A quantum dot of six unit cubes in two layers

Layer 1:
A · ·
B C D

Layer 2:
· · ·
E F ·

Layers are stacked along z, with x to the right and y up the page. Bound the lowest eigenvalue λ of the continuum −∇² in the union of A to F, with ψ = 0 on its surface. Then bound the probabilities of some well-occupied cubes.

Bounds, including those on probabilities, are rounded outwards (lower ones down, upper ones up). Gaps and the probabilities' ranges come from the printed bounds.

Enlarging the dot lowers λ, so the enclosing 3×2×2 box gives λ ≥ π²(1/9 + 1/4 + 1/4) ≥ 6.031. The ball of the same volume 6, with a radius just under 1.1273, lies lower too (Faber–Krahn), so λ ≥ π²/1.1273² ≥ 7.766. Along a wall-to-wall chord of length ℓ, the kinetic energy is at least π²/ℓ² per unit probability. Summed over the axis-parallel chords through a point, 1/ℓ² is 1/9 + 1/4 + 1/4 = 11/18 in B; 1/9 + 1/4 + 1 = 49/36 in C; 1/4 + 1/4 + 1 = 3/2 in E and F; 1/9 + 1 + 1 = 19/9 in D; 1/4 + 1 + 1 = 9/4 in A. So λ ≥ 11π²/18 ≥ 6.031.

A plane section, which costs at least its own lowest level (certified separately), can replace two of the chords. Each cube then pays for its section and for the chord normal to it.

normal | sections and their lower bounds | a cheapest cube | λ ≥
x | ABE 9.58; CF 12.33; D 19.73 | B: 9.58 + π²/9 | 10.67
y | BCDEF 4.69; A 19.73 | B: 4.69 + π²/4 | 7.15
z | ABCD 9.35; EF 12.33 | B: 9.35 + π²/4 | 11.81

The inscribed 2×1×2 box BCEF gives λ ≤ 3π²/2 ≤ 14.81. A better trial state mixes the normalized ground states of three boxes, each extended by zero: u₁ on BCEF (2×1×2, level 14.81), u₂ on BCD (3×1×1, level 20.84) and u₃ on AB (1×2×1, level 22.21). Where they overlap, (∫uᵢuⱼ, ∫∇uᵢ·∇uⱼ) is (0.486, 6.54) for u₁u₂; (0.216, 1.61) for u₁u₃; (0.214, 2.89) for u₂u₃. These are rounded to the safe side, and ψ = 10u₁ + u₂ + 2u₃ has ∫ψ² ≥ 124.216 and ∫|∇ψ|² ≤ 1797.44, so λ ≤ 14.48.

Hersch's method gives each shared face its own number p, and adds p∫ψ² over that face to the energy on one side and −p∫ψ² on the other, which changes nothing in total. Each cube then separates into intervals with these Robin coefficients at their ends (∞ at walls), and λ is at least the lowest cube's level. The table gives each interval's two coefficients and its ground state, with rounded constants and coordinates measured within the cube, and adds up the exact levels, each rounded down.

cube | x ends: ground state | y | z | level ≥
A | (∞, ∞): sin(πx) | (−2.5, ∞): sinh(2.46(1−y)) | (∞, ∞): sin(πz) | 9.86 − 6.08 + 9.86 = 13.64
B | (∞, 0.7): sin(1.92x) | (∞, 2.5): sin(2.38y) | (∞, 0.8): sin(1.96z) | 3.68 + 5.66 + 3.83 = 13.17
C | (−0.7, 2.5): sin(0.177(1−x) + 0.071) | (∞, ∞): sin(πy) | (∞, 0.5): sin(1.84z) | 0.03 + 9.86 + 3.37 = 13.26
D | (−2.5, ∞): sinh(2.46(1−x)) | (∞, ∞): sin(πy) | (∞, ∞): sin(πz) | −6.08 + 9.86 + 9.86 = 13.64
E | (∞, 0.2): sin(1.69x) | (∞, ∞): sin(πy) | (−0.8, ∞): sin(0.759(1−z)) | 2.85 + 9.86 + 0.57 = 13.28
F | (−0.2, ∞): sin(1.43(1−x)) | (∞, ∞): sin(πy) | (−0.5, ∞): sin(1.17(1−z)) | 2.05 + 9.86 + 1.35 = 13.26

Hence λ ≥ 13.17, set by B, which beats the planes' 11.81. Subdividing tightens this. Each row below uses the optimal p on its grid for the lower bound, and Rayleigh–Ritz with piecewise triquadratic functions for the upper one. Graded parts grow as 1:3:5 from both ends.

parts per side | numbers p | functions | lower | upper | gap/upper | time
1 | 6 | 13 | 13.27 | 14.22 | 6.7% | 10 ms
2 equal | 96 | 219 | 13.46 | 14.03 | 4.1% | 30 ms
4 equal | 960 | 2359 | 13.68 | 13.94 | 1.9% | 0.2 s
4 graded | 960 | 2359 | 13.75 | 13.92 | 1.2% | 0.2 s
6 graded | 3456 | 8723 | 13.820 | 13.903 | 0.60% | 1.4 s

Add a potential ±v where the ground state has probability P. As a trial state it gives λ(±v) ≤ λ ± vP, so with λ ≤ 13.903, Hersch's lower bounds on λ(+v) and λ(−v) confine P.

place | v | λ(+v) ≥ | λ(−v) ≥ | proved range of P | best trial state
B | 2 | 14.356 | 12.974 | 22.6% to 46.5% | 33.6%
C | 2 | 14.190 | 13.173 | 14.3% to 36.5% | 25.4%
E | 5 | 14.481 | 12.377 | 11.5% to 30.6% | 19.9%